Delsarte–Yudin and Cohn–Woo three-point bounds for 27 particles on the sphere S³ with the logarithmic repulsion −ln r

N = 27 classical particles lie on the unit sphere in ℝ⁴, and r is the chord between two. The energy E sums −ln r over all 351 pairs, and E₀ is its minimum.

Bounds are rounded outwards (lower ones down, upper ones up). The percentages that pairs and triples leave or close come from the printed bounds, and shares of the slack are rounded so that they add up.

With t = x·y = 1 − r²/2, a pair has f(t) = −½ ln(2 − 2t). The zonal polynomials of S³ are P₁ = t, P₂ = (4t² − 1)/3, P₃ = 2t³ − t, P₄ = (16t⁴ − 12t² + 1)/5, P₅ = (16t⁵ − 16t³ + 3t)/3, P₆ = (64t⁶ − 80t⁴ + 24t² − 1)/7, … By the addition theorem, each structure factor S_k = 1 + (2/27) Σ_pairs P_k(t) is a sum of squares. For h = Σ c_k P_k,
E = 364.5 c₀ − 13.5 h(1) + Σ_pairs (f − h) + 13.5 Σ_(k≥1) c_k S_k,
so E₀ ≥ 364.5 c₀ − 13.5 h(1) if h ≤ f and c₁, c₂, … ≥ 0.

Where should h touch f? The uniform moments are ⟨t^j⟩ = 0, 1/4, 0, 1/8, 0, 5/64, … If S₁ to S_m vanished, a particle's 26 partners would have Σ t^j = 27⟨t^j⟩ − 1 = −1, 23/4, −1, 19/8, −1, 71/64, … up to j = m. Rule m, the Gauss or Radau quadrature for these sums, puts w partners at each root t of a polynomial. As f's derivatives are nonnegative, its Hermite interpolant there is an h ≤ f. Each has c_k ≥ 0, and proves E₀ ≥ 13.5 Σ w f. The last column is the rule's own 1 + Σ w P_(m+1)(t), which no real configuration can make negative. All entries are calculated from the unrounded t and w.
m | polynomial | t (w) | f(t) | lower bound | S_(m+1)
1 | 26t + 1 | −1/26 (26) | −0.3654 | −128.3 | −7.6
2 | (t + 1)(100t − 19) | −1 (4.99), 0.190 (21.01) | −0.6931, −0.2412 | −115.13 | −7.7
3 | 88t² + 12t − 19 | −0.538 (12.18), 0.401 (13.82) | −0.5618, −0.08995 | −109.14 | −3.2
4 | (t + 1)(114t² − 14t − 19) | −1 (1.61), −0.351 (13.27), 0.474 (11.12) | −0.6931, −0.4972, −0.02511 | −107.900 | −2.2
5 | 26t³ + 12t² − 9t − 2 | −0.779 (4.63), −0.193 (11.8), 0.511 (9.57) | −0.6346, −0.4349, 0.01096 | −107.538 | 0.89
At m = 6 the rule needs w = −8.1 at t = −1. Rule 5 has S₇ = 4.5, S₈ = 0.75, S₉ = −1.4, S₁₀ = 1.3, S₁₁ = 0.99. Imposing S_k ≥ 0 up to k = 20 gives −107.5063.

For an explicit h of degree 5, round the nodes to −0.8, −0.8, −0.2, −0.2, 0.5, 0.5 (doubled where h is tangent). Calculated unrounded and shown to 5 decimals, f's divided differences are
order 0: −0.64047, −0.64047, −0.43773, −0.43773, 0, 0
order 1: 0.27778, 0.33789, 0.41667, 0.62533, 1
order 2: 0.10018, 0.1313, 0.2981, 0.53524
order 3: 0.05186, 0.12831, 0.33877
order 4: 0.05881, 0.16189
order 5: 0.0793
h = −0.64047 + 0.27778(t + 0.8) + 0.10018(t + 0.8)² + 0.05186(t + 0.8)²(t + 0.2) + 0.05881(t + 0.8)²(t + 0.2)² + 0.0793(t + 0.8)²(t + 0.2)²(t − 0.5)
= −0.347 + 0.49602t + 0.24419t² + 0.19485t³ + 0.17775t⁴ + 0.0793t⁵
= −0.26373 + 0.61822 P₁ + 0.28313 P₂ + 0.13707 P₃ + 0.05555 P₄ + 0.01487 P₅.
Here f − h = (t + 0.8)²(t + 0.2)²(t − 0.5)² f⁽⁶⁾(ξ)/720 ≥ 0, h(1) = 0.84511 and E₀ ≥ −107.54.

Could real particles follow rule 5? Call its shells A, B, C. The polynomials ℓ_a = Σ ℓ_ak P_k that are 1 on shell a and 0 on the others are 0.2002 − 0.4202 P₁ + 0.9925 P₂, 0.3588 − 0.6503 P₁ − 1.8182 P₂, 0.441 + 1.0706 P₁ + 0.8257 P₂. Sums of their products would be uniform averages, so a pair in shell c, at t, would carry 27 Σ ℓ_ak ℓ_bk P_k(t)/n_k − ℓ_a(1)δ_bc − ℓ_b(1)δ_ac triangles with the other sides a and b, where n_k = 1, 4, 9 counts harmonics. The table uses the unrounded t and ℓ, and takes each triangle on one of its sides.
ab on c | Gram determinant | count
AA on A | −1.767 | 0.015
AB on A | −0.486 | 0.035
AC on A | 0.145 | 3.583
BB on A | 0.26 | 5.972
BC on A | 0.249 | 5.79
CC on A | −0.536 | 0.198
BB on B | 0.873 | 4.332
BC on B | 0.702 | 4.121
CC on B | 0.34 | 3.177
CC on C | 0.484 | 4.559
The count is positive, although a negative determinant forbids the triangle, for AA on A, AB on A and CC on A.

For three distinct particles x, y, z let u = x·y, v = x·z, p = y·z − uv and q = (1 − u²)(1 − v²). The zonal polynomials of the azimuths about x become Q₀ = 1, Q₁ = p, Q₂ = (3p² − q)/2, Q₃ = (5p³ − 3pq)/2, Q₄ = (35p⁴ − 30p²q + 3q²)/8, Q₅ = (63p⁵ − 70p³q + 15pq²)/8, … Averaged over triples, M_k[i, j] = 25⟨u^i v^j Q_k⟩ + ⟨u^(i+j) (1 − u²)^k⟩ is positive semidefinite, by the same addition theorem, and the Gram determinant requires q ≥ p². A semidefinite program adds this up to total degree D, and interval arithmetic verifies its bound.
D | moments | nearest shells t (w) with w > 0.06, uncertified | lower bound | seconds
10 | 66 | −0.81 (3.6), −0.4 (5), −0.1 (8.1), 0.52 (9.2) | no gain | 0.4
12 | 101 | …, −0.36 (5.9), −0.09 (6.8), 0.14 (0.4), 0.52 (8.6), 0.56 (0.5) | −107.5017 | 0.9
14 | 146 | …, −0.31 (6.4), −0.07 (5.7), 0.33 (0.6), 0.52 (8.7), 0.62 (0.2) | −107.4906 | 3.1
16 | 203 | …, −0.37 (4.7), −0.2 (5), 0.02 (3.3), 0.39 (1.2), 0.53 (8.1) | −107.4774 | 25

The best of 1000 numerical descents has, numerically, 6 kinds of site (6 + 6 + 6 + 6 + 2 + 1), with t from −0.909 to 0.653. Its verified energy gives −107.4774 ≤ E₀ ≤ −107.4156. Random positions average −87.75, so the correlation energy (the amount that the upper bound saves) is 19.67. Pairs alone leave 0.46% of the correlation energy. Triples close 0% of that at D = 10, 5.1% at D = 12, 17.3% at D = 14 and 31.9% at D = 16, leaving 0.31%.

At D = 16 the gain over pairs (uncertified) falls to 13% without M₁, 29% without M₂, 28% without M₃, 69% without M₄ and 50% without M₅. It stays above 95% without any one of q ≥ p² and M₀. These tests don't cover the other constraints. S₁ to S₉ are 0, 0, 0, 0.0032, 0, 1.4, 3.5, 0.50, 0.23 in the relaxed optimum (where 0 means under 10⁻⁴) and 0, 9.9×10⁻⁵, 0.0032, 0.023, 0.0091, 1.6, 3.1, 0.54, 0.26 in the trial. On the trial, the certificate's slack comes from penalized triangles (23%), M₃ (21%), M₄ (20%), M₅ (13%), M₂ (10%) and smaller terms (13%). No pair's slack can exceed the gap, so interval bounds on it show that a ground state has every r ≥ 0.34.